Three-spin clusters in a Heisenberg magnet on an open chain of five sites

Site i has spin sᵢ and spin vector Sᵢ (ħ = 1). Enclose the lowest eigenvalue E₀ of
  (a) H = 4S₁·S₂ + 3S₂·S₃ + 3S₃·S₄ + 4S₄·S₅, with all spins 1/2
  (b) H = 3S₁·S₂ + 2S₂·S₃ + 2S₃·S₄ + 3S₄·S₅, with all spins 1/2

Bounds are rounded outwards (lower ones down, upper ones up). Percentages come from the rounded numbers as printed.

(a) Giving each term its own lowest eigenvalue, E₀ ≥ −21/2. On the doublets of three spins ½, the swaps 2Sᵢ·Sⱼ + ½ act as reflections in mirrors 60° apart. So a cluster with couplings u, v, w has the levels −(u + v + w)/4 ± R/2, with R² = u² + v² + w² − uv − uw − vw, and a quartet at (u + v + w)/4. Split H into these parts:
  4S₁·S₂ + 3S₂·S₃ has R² = 16 + 9 − 12 = 13, minimum −7/4 − √13/2
  3S₃·S₄ + 4S₄·S₅ has R² = 9 + 16 − 12 = 13, minimum −7/4 − √13/2
So E₀ ≥ −7/2 − √13 ≥ −7.1056.

For an upper bound, take −3a + 4b − 3c, where a = (1,2)(3,4), b = (1,2)(4,5), c = (2,3)(4,5) are products of singlets (↑↓ − ↓↑)/√2, with the free spin up. Between two of them, Sᵢ·Sⱼ is −3/4 or 3/4 times the overlap if their bonds link i to j in an odd or even number of steps, and otherwise 0. So
  ⟨a|H|a⟩ = (3/4)(−4 − 3) = −21/4
  ⟨a|b⟩ = −1/2, ⟨a|H|b⟩ = (−3/8)(−4 − 3 − 4) = 33/8
  ⟨a|c⟩ = 1/4, ⟨a|H|c⟩ = (3/16)(−4 − 3 − 3 − 4) = −21/8
  ⟨b|H|b⟩ = (3/4)(−4 − 4) = −6
  ⟨b|c⟩ = −1/2, ⟨b|H|c⟩ = (−3/8)(−4 − 3 − 4) = 33/8
  ⟨c|H|c⟩ = (3/4)(−3 − 4) = −21/4
and ⟨H⟩ = [9·(−21/4) − 24·(33/8) + 18·(−21/8) + 16·(−6) − 24·(33/8) + 9·(−21/4)]/[9 − 24·(−1/2) + 18·(1/4) + 16 − 24·(−1/2) + 9] = −6.972.

Hence −7.1056 ≤ E₀ ≤ −6.972, a gap of 1.9% of the trial energy's depth below the spectrum's mean (at 0). Numerically (uncertified) E₀ ≈ −7.0000, so the lower bound has 79% of the slack.

(b) Term by term, E₀ ≥ −15/2. Split H into these parts:
  3S₁·S₂ + 2S₂·S₃ has R² = 9 + 4 − 6 = 7, minimum −5/4 − √7/2
  2S₃·S₄ + 3S₄·S₅ has R² = 4 + 9 − 6 = 7, minimum −5/4 − √7/2
So E₀ ≥ −5/2 − √7 ≥ −5.1458.

For an upper bound, take −2a + 3b − 2c, where a = (1,2)(3,4), b = (1,2)(4,5), c = (2,3)(4,5). So
  ⟨a|H|a⟩ = (3/4)(−3 − 2) = −15/4
  ⟨a|b⟩ = −1/2, ⟨a|H|b⟩ = (−3/8)(−3 − 2 − 3) = 3
  ⟨a|c⟩ = 1/4, ⟨a|H|c⟩ = (3/16)(−3 − 2 − 2 − 3) = −15/8
  ⟨b|H|b⟩ = (3/4)(−3 − 3) = −9/2
  ⟨b|c⟩ = −1/2, ⟨b|H|c⟩ = (−3/8)(−3 − 2 − 3) = 3
  ⟨c|H|c⟩ = (3/4)(−2 − 3) = −15/4
and ⟨H⟩ = [4·(−15/4) − 12·3 + 8·(−15/8) + 9·(−9/2) − 12·3 + 4·(−15/4)]/[4 − 12·(−1/2) + 8·(1/4) + 9 − 12·(−1/2) + 4] = −315/62 ≤ −5.0806.

Hence −5.1458 ≤ E₀ ≤ −5.0806, a gap of 1.3% of the trial energy's depth below the spectrum's mean (at 0). Numerically E₀ ≈ −5.0953, so the lower bound has 77% of the slack.